Fermions at fillings 1/3, 4/9 and 3/5 of the lowest Landau level, with V₁ = 1, V₃ = 0.3, V₅ = 0.5 and V₇ = 0.5

Spin-polarized fermions on the infinite plane are confined to the lowest Landau level, with ν particles per flux quantum. A pair with relative angular momentum m costs Vₘ, with V₁ = 1, V₃ = 0.3, V₅ = 0.5 and V₇ = 0.5, and all others zero. We bound e, the least energy per particle, in this projected model.

Bounds are rounded outwards: lower ones down, and upper ones (the trial states' energies) up. Gaps and percentages come from the printed numbers.

The guiding centres Rⱼ have a structure factor s = ⟨|Σⱼ exp(ik·Rⱼ)|²⟩/N ≥ 0, averaged over angles and without the mean density's peak. Write x = k² and [f] = ∫s f exp(−x/2) dx. A particle has on average aₘ = 2ν − 2(−1)ᵐ + [Lₘ] ≥ 0 partners of relative angular momentum m, with Laguerre's Lₘ(x). The statistics make aₘ = 0 for even m. Pairs of holes can't be negative in number either, so aₘ ≥ 8 − 4/ν for odd m. With U = L₁ + 0.3L₃ + 0.5L₅ + 0.5L₇ = 23/10 − (79/10)x + (41/5)x² − (19/5)x³ + (5/6)x⁴ − (11/120)x⁵ + (7/1440)x⁶ − (1/10080)x⁷, e = ½ΣVₘaₘ = 2.3ν + 2.3 + [U]/2. Since s ≥ 0, any W ≤ U has [W] ≤ [U]. A certificate is a W whose moment the constraints bound from below. Interval arithmetic proves each inequality for all x > 0.

Those are the pair constraints. For three-fermion operators O, ⟨O†O + OO†⟩ ≥ 0 gives matrix conditions on the same unknowns. T2 is for a pair with odd m and a hole with angular momentum j about it, up to some m + j. Its diagonal is aₘ/4 + [ψ] ≥ 1, where ψ = 2(i!/(i + l)!) xˡ Lᵢ⁽ˡ⁾(x)² exp(−x/2), i = min(m, j) and l = |m − j|. T1 is for three particles, up to some total angular momentum, and starts with 3a₁ + a₃ ≥ 16 − 16/(3ν).

ν = 1/3. Use T2 for m = 5 and j = 3, with ψ = (1/10)x²(10 − 10x + (5/2)x² − (1/6)x³)² exp(−x/2). The optimum with pair constraints alone violates it, with a₅/4 + [ψ] = 0.675.
W = −0.898L₀ + 0.398L₁ − 0.522L₂ − 0.285L₄ + 0.3425L₅ − 0.124L₆ + 0.404L₇ − 0.045L₈ + 0.012L₁₀ + 0.006L₁₁ + 0.174ψ = −0.7115 − 1.8365x + 7.427x²/2 − 13.855x³/6 + 15.0575x⁴/24 − 11.3585x⁵/120 + 6.736x⁶/720 − 3.464x⁷/5040 + 1.485x⁸/40320 − 0.45x⁹/362880 + 0.078x¹⁰/3628800 − 0.006x¹¹/39916800 + 0.174ψ ≤ U

x | 0.5 | 1 | 1.4 | 2 | 3.4 | 5.1 | 7 | 10
U | −0.0257 | −0.4536 | −0.3713 | −0.4016 | −2.423 | −4.654 | −4.204 | −20.99
W | −0.8472 | −0.5448 | −0.3723 | −0.4293 | −2.423 | −4.655 | −4.691 | −22.42

So [W] = −5.851 + 1.423ν + 0.398a₁ + 0.299a₅ + 0.404a₇ + 0.006a₁₁ + 0.174(a₅/4 + [ψ] − 1), and e ≥ 46/15 − 1613/600 = 227/600.

ν = 4/9. Use T2 for m = 5 and j = 1, with ψ = (1/60)x⁴(5 − x)² exp(−x/2). The optimum with pair constraints alone violates it, with a₅/4 + [ψ] = 0.502.
W = −1.972L₀ − 0.967L₂ − 0.443L₄ + 0.132L₅ − 0.183L₆ + 0.5L₇ + 0.528ψ = −2.933 + 0.644x + 5.45x²/2 − 13.388x³/6 + 14.972x⁴/24 − 9.534x⁵/120 + 3.317x⁶/720 − 0.5x⁷/5040 + 0.528ψ ≤ U

x | 0.5 | 1 | 2.2 | 4 | 5.6 | 7 | 10 | 17
U | −0.026 | −0.454 | −0.531 | −3.548 | −4.637 | −4.204 | −20.99 | −357
W | −2.163 | −1.161 | −0.532 | −3.668 | −4.638 | −4.886 | −32.29 | −358

So [W] = −7.866 + 5.866ν + 0.5a₇ + 0.528(a₅/4 + [ψ] − 1), and e ≥ 299/90 − 4733/1800 = 1247/1800.

ν = 3/5.
W = −1.43L₀ + 0.11L₁ − 0.62L₂ − 0.22L₄ + 0.37L₅ − 0.05L₆ + 0.5L₇ = −1.34 − 3.04x + 11.51x²/2 − 19.32x³/6 + 18.38x⁴/24 − 10.57x⁵/120 + 3.45x⁶/720 − 0.5x⁷/5040 ≤ U

x | 0.5 | 1 | 2.3 | 4 | 5.4 | 7 | 10 | 17.6
U | −0.026 | −0.454 | −0.621 | −3.548 | −4.677 | −4.204 | −20.99 | −569
W | −1.779 | −1.163 | −0.628 | −3.643 | −4.704 | −4.702 | −26.64 | −572

So [W] = −1382/375 + 0.11(a₁ − 4/3) + 0.37(a₅ − 4/3) + 0.5(a₇ − 4/3), and e ≥ 3.68 − 691/375 = 689/375.

Upper bounds come from Hartree–Fock states. Uniform occupation gives 2νΣVₘ, and each density wave adds its direct energy less its exchange. Laughlin's 1/p state has aₘ = 0 for m < p, so its energy is at most the largest that the constraints then allow. Two crystals that converged poorly are left out.

State | ν = 1/3 | ν = 4/9 | ν = 3/5
uniform occupation | 1.54 | 2.05 | 2.760
stripes | 1.09 (period 3.1) | 1.62 (period 3.2) | 2.464 (period 3.2)
triangular Wigner crystal | 1.25 | 1.60 | 2.496 (of holes)
triangular crystal of 3-particle bubbles | 1.20 | 1.75 | 2.547 (of holes)
triangular crystal of 4-particle bubbles | 1.30 | 1.76 | 2.568 (of holes)
Laughlin fluid | 1.61 (1/3) | – | –
domains of Laughlin's 1/3 and 2/3 | – | 2.36 | 2.937
triangular crystal of 2-particle bubbles | – | – | 2.622 (of holes)

Optimized lower bounds follow, first from the pair constraints up to a given m, and last with one group of them left out.

Constraints | ν = 1/3 | ν = 4/9 | ν = 3/5 | Time
m ≤ 7 | 0.24 | 0.64 | 1.844 | 0.03 s
m ≤ 11 | 0.35 | 0.66 | 1.892 | 0.05 s
m ≤ 15 | 0.35 | 0.66 | 1.894 | 0.07 s
m ≤ 19 | 0.36 | 0.67 | 1.898 | 0.08 s
pairs and T1 to 15 | 0.36 | 1.03 | 1.995 | 0.2 s
pairs and T2 to 4 | 0.36 | 0.67 | 1.898 | 0.1 s
pairs and T2 to 10 | 0.42 | 1.06 | 2.051 | 0.5 s
pairs and T1 to 15 and T2 to 16 | 0.48 | 1.15 | 2.116 | 1.2 s
m ≤ 19 without aₘ ≥ 0 | −0.41 | 0.42 | 1.898 | –
m ≤ 19 without hole pairs | – | – | 1.597 | –

With gaps relative to the best trial energy:
At ν = 1/3, 0.48 ≤ e ≤ 1.09 (56%); T1 and T2 close 16% of the gap that pairs leave.
At ν = 4/9, 1.15 ≤ e ≤ 1.60 (28%); T1 and T2 close 52% of the gap that pairs leave.
At ν = 3/5, 2.116 ≤ e ≤ 2.464 (14%); T1 and T2 close 39% of the gap that pairs leave.

The first amplitudes at the relaxations' optima are uncertified, and 0 means under 0.0005.

m | 1 | 3 | 5 | 7
ν = 1/3: aₘ with pair constraints | 0 | 2.45 | 0 | 0
with T1 and T2 | 0 | 2.79 | 0.25 | 0
in the best trial state | 0.60 | 1.86 | 0.96 | 1.05
ν = 4/9: aₘ with pair constraints | 0 | 4.49 | 0 | 0
with T1 and T2 | 0.55 | 3.14 | 1.05 | 0.56
in the best trial state | 0.83 | 2.32 | 2.05 | 1.29
ν = 3/5: aₘ with pair constraints | 1.33 | 3.77 | 1.33 | 1.33
with T1 and T2 | 1.52 | 3.38 | 1.88 | 1.52
in the best trial state | 1.89 | 2.77 | 2.28 | 2.13